A one-dimensional cluster A₃B₂ with contact forces

The real line holds three bosons A of mass 1 and two bosons B of mass 4. H = Σpᵢ²/2mᵢ + Σgᵢⱼδ(xᵢ − xⱼ) over ten pairs (ħ = 1), where g(AA) = −3, g(AB) = −1 and g(BB) = 1. Is A₃B₂ stable, and where is the bottom E of its spectrum?

Decimal bounds, including those on the margin of stability, are rounded outwards (lower ones down, upper ones up). Percentages come from the printed bounds.

A pair of reduced mass μ has the cusp exp(−κ|x|), with κ = −μg: κ(AA) = 3 × 1/2 = 3/2, κ(AB) = 1 × 4/5 = 4/5 and κ(BB) = −1 × 2 = −2. So A₂ is bound at −½ × 3/2 × 3 = −9/4 and AB is bound at −½ × 4/5 × 1 = −2/5.

Hall–Post: the internal kinetic energy is the sum of the pairs' relative ones with weights (mᵢ + mⱼ)/11, and each weight divides that pair's energy. Dropping the BB repulsion leaves E ≥ −3 × (9/4)/(2/11) − 6 × (2/5)/(5/11) = −8481/200 = −42.4050.

Barta: E is at least the least Hψ/ψ of any positive ψ. The product ψ of the ten cusps cancels every δ, and decays in each gap at the rate a = Σκ of the pairs spanning it. With vᵢ = −∂ᵢ ln ψ/mᵢ, the six orderings up to reflection have
ordering | a | v | Hψ/ψ = −Σ½mv² | probability
AAABB | 23/5, 31/5, 24/5, 2/5 | −23/5, −8/5, 7/5, 11/10, 1/10 | −529/50 − 32/25 − 49/50 − 121/50 − 1/50 = −382/25 | 0.0499
AABAB | 23/5, 31/5, 17/5, 2/5 | −23/5, −8/5, 7/10, 3, 1/10 | −529/50 − 32/25 − 49/50 − 9/2 − 1/50 = −434/25 | 0.0705
AABBA | 23/5, 31/5, 17/5, 23/5 | −23/5, −8/5, 7/10, −3/10, 23/5 | −529/50 − 32/25 − 49/50 − 9/50 − 529/50 = −118/5 | 0.0061
ABAAB | 23/5, 17/5, 17/5, 2/5 | −23/5, 3/10, 0, 3, 1/10 | −529/50 − 9/50 − 9/2 − 1/50 = −382/25 | 0.1286
ABABA | 23/5, 17/5, 17/5, 23/5 | −23/5, 3/10, 0, −3/10, 23/5 | −529/50 − 9/50 − 9/50 − 529/50 = −538/25 | 0.0056
BAAAB | 2/5, 17/5, 17/5, 2/5 | −1/10, −3, 0, 3, 1/10 | −1/50 − 9/2 − 9/2 − 1/50 = −226/25 | 0.7393
The least value, in AABBA, proves E ≥ −118/5 = −23.6000. The probabilities go as 1/Πa, halved for ABABA and BAAAB with no separate mirror image, and averaging with their unrounded values gives E ≤ −10.8995.

The v need not be a gradient. Squaring ∂ᵢ + mᵢvᵢ proves E ≥ −max Σ½mv² whenever the separation speeds of two neighbours, before and after their exchange, add up to at least −2g: 6 for AA, 2 for AB and −2 for BB. The optimum rounds to this, with v reversed and negated in mirror images.
ordering | v | Σ½mv²
AAABB | −4.65, −1.65, 1.35, 1.12, 0.12 | 15.62135
AABAB | −4.55, −1.55, 0.16, 2.39, 0.76 | 15.61495
AABBA | −4.06, −1.06, 0.72, −0.28, 3.35 | 15.60845
ABAAB | −4.27, −0.56, −0.27, 2.73, 1.02 | 15.58735
ABABA | −3.93, −0.22, 0, 0.22, 3.93 | 15.6385
BAAAB | −1.29, −3, 0, 3, 1.29 | 15.6564
In AAABB, for instance, AA has 2 × 3 = 6, AB has −0.23 + 2.23 = 2 with AABAB and BB has 2 × (−1) = −2. Hence E ≥ −15.6564.

For an upper bound, let the rate in a gap depend freely on the two groups that it separates: a = 4.4 for A–A₂B₂, 2.8 for B–A₃B, 6.2 for A₂–AB₂, 5.4 for AB–A₂B and 5.4 for B₂–A₃.
ordering | probability | v | Σ½mv² | contacts Σga
AAABB | 0.1979 | −4.4, −1.8, 0.8, 0.65, 0.7 | 13.45 | −13.2 − 18.6 − 5.4 + 2.8 = −34.4
AABAB | 0.1979 | −4.4, −1.8, 0.2, 2.6, 0.7 | 15.74 | −13.2 − 6.2 − 5.4 − 2.8 = −27.6
AABBA | 0.1260 | −4.4, −1.8, 0.2, 0.25, 4.4 | 21.19 | −13.2 − 6.2 + 5.4 − 4.4 = −18.4
ABAAB | 0.2273 | −4.4, −0.25, 0, 2.6, 0.7 | 14.17 | −4.4 − 5.4 − 16.2 − 2.8 = −28.8
ABABA | 0.0723 | −4.4, −0.25, 0, 0.25, 4.4 | 19.61 | −4.4 − 5.4 − 5.4 − 4.4 = −19.6
BAAAB | 0.1786 | −0.7, −2.6, 0, 2.6, 0.7 | 8.720 | −2.8 − 16.2 − 16.2 − 2.8 = −38
The unrounded entries give E ≤ −14.6985, and sums of 3, 8 and 24 such functions, with identical particles told apart and then symmetrized, give −14.7818, −14.9926 and −15.0404 (8.5 s).

Against E ≤ −15.0404, relative gaps are 182% for Hall–Post, 57% for Barta and 3.8% for the unrounded v, whose bound is −15.6156 (70 ms). Dropping the BB repulsion lowers that to −16.698. Uncertified, the optimum's multipliers (and the trial state) give probability 0.194 (0.224) to ABAAB, 0.208 (0.210) to AABAB and 0.228 (0.204) to AAABB, the trial state's three likeliest orderings, while ⟨δ⟩ is 2.28 (2.25) for AA, 1.87 (1.80) for AB and 0.53 (1.04) for BB.

The same bound on the fragments gives thresholds of at least −12.5757 for B + A₃B, −9 for B₂ + A₃, at least −5.3434 for A + A₂B₂, at least −4.2347 for AB + A₂B and at least −3.1736 for A₂ + AB₂. So A₃B₂ is stable, by at least 2.4647, or about 16% of |E|.